A one-dimensional mixture of three Bose gases with contact repulsion

Spinless particles fill an infinite line, with ħ = 1, total density 1 and pair potentials λc δ(x − x′). We bound the ground-state energy per particle, E, at λ = 0.02, 0.2, 1 and 2.

Species | Density | Mass | c with A | c with B | c with C
A (boson) | 0.2 | 1 | 8 | 3 | 0
B (boson) | 0.5 | 2 | 3 | 4 | 4
C (boson) | 0.3 | 0.5 | 0 | 4 | 6

Bounds on E and e(γ) are rounded outwards (lower ones down, upper ones up). Gaps come from the printed numbers.

A Lieb–Liniger gas of density n, inverse mass μ and coupling g has the energy density μn³e(γ)/2, with γ = g/(μn). Here e rises from γ at weak coupling to π²/3, and is enclosed from its integral equation, at the unrounded γ. The lowest state of any symmetry is bosonic, so this is a lower bound for any set of species that share μ and g. Split H into such pieces, where the μ's of those that hold a species add to at most its 1/mass, and the g's of those that hold a pair to at most its λc. The pieces' energies add to a lower bound.

λ | Piece | n | μ | g | γ | e(γ) ≥ | Energy
0.02 | BC | 0.8 | 0.5 | 0.08 | 0.200 | 0.1646 | 0.02107
0.02 | A | 0.2 | 1 | 0.16 | 0.800 | 0.5371 | 0.00215
0.02 | C | 0.3 | 1.5 | 0.04 | 0.0889 | 0.07815 | 0.00158
So E ≥ 0.0248. Unused coupling: AB 0.06.
0.2 | BC | 0.8 | 0.5 | 0.8 | 2.00 | 1.050 | 0.1344
0.2 | A | 0.2 | 1 | 1.6 | 8.00 | 2.146 | 0.0086
0.2 | C | 0.3 | 1.5 | 0.4 | 0.889 | 0.5835 | 0.0118
So E ≥ 0.154. Unused coupling: AB 0.6.
1 | BC | 0.8 | 0.5 | 4 | 10.0 | 2.310 | 0.2957
1 | A | 0.2 | 1 | 8 | 40.0 | 2.984 | 0.0119
1 | C | 0.3 | 1.5 | 2 | 4.44 | 1.671 | 0.0338
So E ≥ 0.341. Unused coupling: AB 3.
2 | BC | 0.8 | 0.5 | 8 | 20.0 | 2.724 | 0.3487
2 | A | 0.2 | 1 | 16 | 80.0 | 3.131 | 0.0125
2 | C | 0.3 | 1.5 | 4 | 8.89 | 2.225 | 0.0451
So E ≥ 0.406. Unused coupling: AB 6.

From above, a group of species shares one Lieb–Liniger wavefunction, with μ averaged over its particles and g over its pairs. Groups that overlap are independent, and add the mean field λc n n′ for each two of their species. Separate domains divide the line; n is then the density inside one, and its energy is weighted by its share.

λ | Group | Domain (share) | n | μ | g | γ | e(γ) ≤ | Energy
0.02 | A | 1 (0.48) | 5/12 | 1 | 0.16 | 0.384 | 0.2925 | 0.00508
0.02 | C | 1 (0.48) | 0.625 | 2 | 0.12 | 0.0960 | 0.08398 | 0.00984
0.02 | B | 2 (0.52) | 25/26 | 0.5 | 0.08 | 0.166 | 0.1394 | 0.01611
So E ≤ 0.0311.
0.2 | A | 1 (0.48) | 5/12 | 1 | 1.6 | 3.84 | 1.552 | 0.0269
0.2 | C | 1 (0.48) | 0.625 | 2 | 1.2 | 0.960 | 0.6195 | 0.0726
0.2 | B | 2 (0.52) | 25/26 | 0.5 | 0.8 | 1.66 | 0.9274 | 0.1072
So E ≤ 0.207.
1 | A | 1 (0.48) | 5/12 | 1 | 8 | 19.2 | 2.705 | 0.0470
1 | C | 1 (0.48) | 0.625 | 2 | 6 | 4.80 | 1.736 | 0.2034
1 | B | 2 (0.52) | 25/26 | 0.5 | 4 | 8.32 | 2.177 | 0.2516
So E ≤ 0.502.
2 | A | 1 (0.49) | 20/49 | 1 | 16 | 39.2 | 2.980 | 0.0496
2 | C | 1 (0.49) | 30/49 | 2 | 12 | 9.80 | 2.297 | 0.2583
2 | B | 2 (0.51) | 50/51 | 0.5 | 8 | 16.3 | 2.620 | 0.3148
So E ≤ 0.623.

Method | λ = 0.02 | λ = 0.2 | λ = 1 | λ = 2
E ≥, pieces of one species (0.03 s per λ) | 0.0143 | 0.080 | 0.155 | 0.177
E ≥, pieces of up to two species (0.05 s) | 0.0248 | 0.154 | 0.341 | 0.406
E ≥, pieces of up to three species (0.05 s) | 0.0248 | 0.154 | 0.341 | 0.406
E ≤, all independent | 0.0324 | 0.261 | 1.056 | 1.978
E ≤, one group | 0.0327 | 0.253 | 0.773 | 1.071
E ≤, all apart | 0.0455 | 0.323 | 0.852 | 1.095
E ≤, best grouping | 0.0311 | 0.207 | 0.502 | 0.623
best gap/upper bound | 20% | 26% | 32% | 35%